Intermediate Hamiltonians for a sum of inverse powers

In the continuum in three dimensions, H = −∇² + V(r) (ħ = 1, mass ½), with V(r) = −6/r + 0.5/r³. Bound the lowest level E with ℓ = 0 and with ℓ = 1, by splitting off a solvable Coulomb Hamiltonian H₀ and projecting the rest on N functions. Errors, in brackets, are relative to the binding energy.

Bounds are rounded outwards (lower ones down, upper ones up), and the Sturmians' κ and Z in the safe direction. Errors come from the printed numbers.

Write H = H₀ + W with W > 0. By Cauchy–Schwarz, W ≥ Σ|i⟩(B⁻¹)ᵢⱼ⟨j| for any N functions, where Bᵢⱼ = ⟨i|1/W|j⟩. Bazley takes H₀'s lowest eigenstates, so the levels are bounded below by those of an N×N matrix, but capped at the first level of H₀ that is left out. Ritz's upper bound uses ⟨i|W|j⟩ in place of B⁻¹. Integrals and eigenvalues are enclosed in interval arithmetic, and errors are measured from the middle of a validated node count's interval. The tables give that matrix's lowest eigenvalue, the cap, and the resulting bounds.

For ℓ = 0, −3.42687 < E < −3.42686, and the next level is between −1.326 and −1.325. The base potential −6/r leaves W = 0.5/r³. H₀'s levels begin −9, −9/4 and −1, and its first two reduced radial functions are r e^(−3r) and (1 − 3r/2)r e^(−3r/2). In the first, ⟨1/W⟩ = 5/9 ≈ 0.555556, whose inverse 1.80000 replaces a ⟨W⟩ that diverges. For N = 2, with normalized functions, B ≈ [[0.5555556, −1.103608], [−1.103608, 24.44444]] and B⁻¹ ≈ [[1.97734, 0.0892721], [0.0892721, 0.0449395]].
N | matrix's lowest | cap | lower | Ritz | lower, next level
1 | −7.200 | −9/4 | −7.20 (110%) | infinite | −2.25 (70%)
2 | −7.024 | −1 | −7.03 (105%) | not tried | −2.21 (67%)
3 | −6.972 | −9/16 | −6.98 (104%) | not tried | −2.20 (66%)
4 | −6.949 | −0.36 | −6.95 (103%) | not tried | −2.19 (65%)
6 | −6.931 | −9/49 | −6.94 (103%) | not tried | −2.19 (65%)

The deeper base −25/r, tuned for N = 6, has the levels −625/4, −625/16 and −625/36. In its lowest state, ⟨1/W⟩ ≈ 0.002825303, whose inverse 353.944 replaces a ⟨W⟩ that diverges. For N = 2, with normalized functions, B ≈ [[0.00282530, −0.00226543], [−0.00226543, 0.0226113]] and B⁻¹ ≈ [[384.863, 38.5595], [38.5595, 48.0890]].
N | matrix's lowest | cap | lower | Ritz | lower, next level
1 | 197.7 | −625/16 | −39.1 (1040%) | infinite | −39.1 (2850%)
2 | 2.452 | −625/36 | −17.4 (408%) | not tried | −17.4 (1210%)
3 | −3.198 | −625/64 | −9.77 (185%) | not tried | −9.77 (637%)
4 | −3.43589 | −6.25 | −6.25 (82%) | not tried | −6.25 (372%)
6 | −3.4376 | −625/196 | −3.438 (0.32%) | not tried | −3.19 (141%)
The cap sets the lower bound on E at N = 1, 2, 3 and 4.

Bound Coulomb states are not complete, but the Sturmians Sₙ, which are r e^(−κr) times Laguerre polynomials orthonormal in the weight 1/r, are. With a base −Z/r, they make H₀ + κ² diagonal, with entries 2κ(n + 1) − Z for n = 0, 1, …. Projecting W on Sₙ/r then proves E ≥ −κ² if that diagonal plus B⁻¹ is positive, and no omitted entry is negative. Any Z ≥ 6 keeps W positive, and Z is taken about as large as the omitted entries allow. The Ritz column uses its own κ, at which −κ² is its result. For N = 1, κ = 1.873 and Z = 7.4 give the entries −3.654 and 0.092, and B⁻¹ ≈ 3.65678 lifts the first to 0.0028. For N = 2, κ = 1.8527 and Z = 11.1 give the entries −7.3946, −3.6892 and 0.0162. Then B ≈ [[0.11949017, −0.045295300], [−0.045295300, 0.14071898]], and the sum [[2.13735, 3.06819], [3.06819, 4.40477]] has determinant 0.00075.
N | κ | Z | lower | Sturmian Ritz | time
1 | 1.873 | 7.4 | −3.509 (2.4%) | infinite | 70 ms
2 | 1.8527 | 11.1 | −3.4325 (0.16%) | not tried | 0.2 s
3 | 1.85205 | 14.8 | −3.4301 (0.094%) | not tried | 0.4 s
4 | 1.85187 | 18 | −3.4295 (0.077%) | not tried | 0.5 s
6 | 1.85157 | 25 | −3.4284 (0.045%) | not tried | 0.7 s
From below, two Sturmians beat the best result with six bound states.

For ℓ = 1, −1.914535 < E < −1.914534, and the next level is between −0.8982 and −0.8981. With the base −6/r, H₀'s levels begin −9/4, −1 and −9/16, and its first two reduced radial functions are r²e^(−3r/2) and (1 − r/2)r²e^(−r). In the first, ⟨1/W⟩ = 140/9 ≈ 15.55556, whose inverse 0.0642857 replaces ⟨W⟩ = 9/16 = 0.5625. For N = 2, with normalized functions, B ≈ [[15.55556, −23.78170], [−23.78170, 210.0000]] and B⁻¹ ≈ [[0.0777462, 0.00880446], [0.00880446, 0.00575898]].
N | matrix's lowest | cap | lower | Ritz | lower, next level
1 | −2.186 | −1 | −2.19 (14%) | −1.68 (12%) | −1.000 (11%)
2 | −2.172 | −9/16 | −2.18 (14%) | −1.77 (7.5%) | −0.995 (11%)
3 | −2.167 | −0.36 | −2.17 (13%) | −1.79 (6.5%) | −0.993 (11%)
4 | −2.164 | −1/4 | −2.17 (13%) | −1.79 (6.5%) | −0.992 (10%)
6 | −2.162 | −9/64 | −2.17 (13%) | −1.80 (6.0%) | −0.991 (10%)

The deeper base −22/r, tuned for N = 6, has the levels −30.25, −121/9 and −7.5625. In its lowest state, ⟨1/W⟩ ≈ 0.02449904, whose inverse 40.8179 replaces ⟨W⟩ = 3443/48 ≈ 71.7292. For N = 2, with normalized functions, B ≈ [[0.02449904, −0.01071718], [−0.01071718, 0.06902628]] and B⁻¹ ≈ [[43.7923, 6.79929], [6.79929, 15.5429]].
N | matrix's lowest | cap | lower | Ritz | lower, next level
1 | 10.57 | −121/9 | −13.5 (605%) | 41.5 (2270%) | −13.5 (1400%)
2 | −1.066 | −7.5625 | −7.57 (295%) | −0.55 (71%) | −7.57 (743%)
3 | −1.8783 | −4.84 | −4.84 (153%) | −1.847 (3.5%) | −4.84 (439%)
4 | −1.915201 | −121/36 | −3.37 (76%) | −1.9120 (0.13%) | −3.37 (275%)
6 | −1.915449 | −121/64 | −1.91545 (0.048%) | −1.9126 (0.10%) | −1.891 (111%)
The cap sets the lower bound on E at N = 1, 2, 3 and 4.

With Sturmians, the entries are 2κ(n + 2) − Z. For N = 1, κ = 1.3902 and Z = 8.3 give the entries −2.7392 and 0.0412, and B⁻¹ ≈ 2.739268 lifts the first to 0.000068. For N = 2, κ = 1.3856 and Z = 11 give the entries −5.4576, −2.6864 and 0.0848. Then B ≈ [[0.18218201, −0.014121115], [−0.014121115, 0.17981060]], and the sum [[0.0650335, 0.433710], [0.433710, 2.90907]] has determinant 0.0011.
N | κ | Z | lower | Sturmian Ritz | time
1 | 1.3902 | 8.3 | −1.933 (0.96%) | −1.817 (5.1%) | 60 ms
2 | 1.3856 | 11 | −1.9199 (0.28%) | −1.887 (1.4%) | 0.2 s
3 | 1.38436 | 13.8 | −1.9165 (0.10%) | −1.902 (0.65%) | 0.3 s
4 | 1.38404 | 16 | −1.9156 (0.056%) | −1.9085 (0.32%) | 0.5 s
6 | 1.383746 | 22 | −1.91476 (0.012%) | −1.9128 (0.091%) | 0.9 s
From below, six Sturmians beat the best result with six bound states.